Stability against breakup of α K⁺ K⁻ K⁻

Four point charges move in continuous three-dimensional space, with H = Σ pᵢ²/2mᵢ + Σᵢ<ⱼ qᵢqⱼ/rᵢⱼ and ħ = 1. Particles 1 to 4 are α, K⁺, K⁻, K⁻, with charges +2, +1, −1, −1 and masses 35.28, 4.672, 4.672, 4.672 in muon masses, so that energies are in muonic hartree. Only Coulomb forces act, and nothing decays. E is the bottom of the spectrum, at zero total momentum, with identical particles symmetric in space. Labels such as 13 name groups of particles. Is there a bound state, and by how much?

All bounds are rounded outwards (lower ones down, upper ones up). Percentages come from the printed numbers and, except the first trial function's, are rounded down.

By the HVZ theorem the continuum starts at the lowest breakup into two fragments. A trial energy proves binding only against lower bounds on those. A fragment with no attraction counts as 0, and a pair with attraction −g/r and ν = 1/mᵢ + 1/mⱼ has −g²/(2ν). Triples are bounded below by a verified local energy (Barta) or by their pairs. Upper bounds come from Gaussians or from their own breakups. Rounded outwards:
13 (α K⁻), 14: g = 2, ν = 1/35.28 + 1/4.672, energy [−8.251310, −8.251309]
23 (K⁺ K⁻), 24: g = 1, ν = 1/4.672 + 1/4.672, energy −1.168
123 (α K⁺ K⁻), 124: [−8.265840, −8.251309], not shown to be below its pair 13
134 (α K⁻ K⁻): [−11.953280, −11.928962], at least 44% below its pair 13
234 (K⁺ K⁻ K⁻): [−1.230820, −1.224082], at least 4.8% below its pair 23

The breakups, up to symmetry, are:
fragments | their charges | energy
134 + 2 | 0, +1 | [−11.953280, −11.928962]
13 + 24 | +1, 0 | [−9.419310, −9.419309]
123 + 4 | +2, −1 | [−8.265840, −8.251309]
234 + 1 | −1, +2 | [−1.230820, −1.224082]
12 + 34 | +3, −2 | 0
The lowest is 134 + 2.

A first trial function is exp(−Σ aᵢⱼrᵢⱼ²), with a₁₃ = a₁₄ = 13, a₂₃ = a₂₄ = 0.010 and the rest zero. Its kinetic energy is (3/2)Σaν ≈ (3/2)(2 × 13 × 0.2424 + 2 × 0.010 × 0.4281) ≈ 9.47. Each ⟨1/r⟩ is √(8/(πΩ)), where Ω is the pair's resistance in a network of conductances aᵢⱼ: Ω₁₂ = 50.04, Ω₁₃ = Ω₁₄ = 0.07689, Ω₂₃ = Ω₂₄ = 50.04, Ω₃₄ = 0.1537. The potential energy is 2 × 0.2256 − 4 × 5.755 − 2 × 0.2256 + 4.070 ≈ −18.95. The total, about −9.48, is 21% short of −11.953280.

Sums of such Gaussians, symmetrized and with every aᵢⱼ locally optimized as a random search adds terms, under a growing cap on their widths, give in ball arithmetic the upper bounds U. Margins are relative, and rounded down.
Gaussians | U | margin below −11.953280 | below −11.928962 (no proof) | seconds
1 | −10.5506 | −11.8% | −11.6% | 0.1
3 | −11.7643 | −1.59% | −1.39% | 0.4
8 | −11.9099 | −0.363% | −0.160% | 1.4
20 | −11.927597 | −0.215% | −0.0115% | 2.3
60 | −11.928075 | −0.211% | −0.00744% | 4.4
200 | −11.928867 | −0.205% | −7.97×10⁻⁴% | 17

The best U stays 9.5×10⁻⁵ above the fragments' upper bound, with ⟨r₂₃⟩ = 50 in the last trial state. So no binding is found, though these bounds don't exclude it. A separate splitting of H into triples gives E ≥ −12.060, so the binding energy is at most 0.132.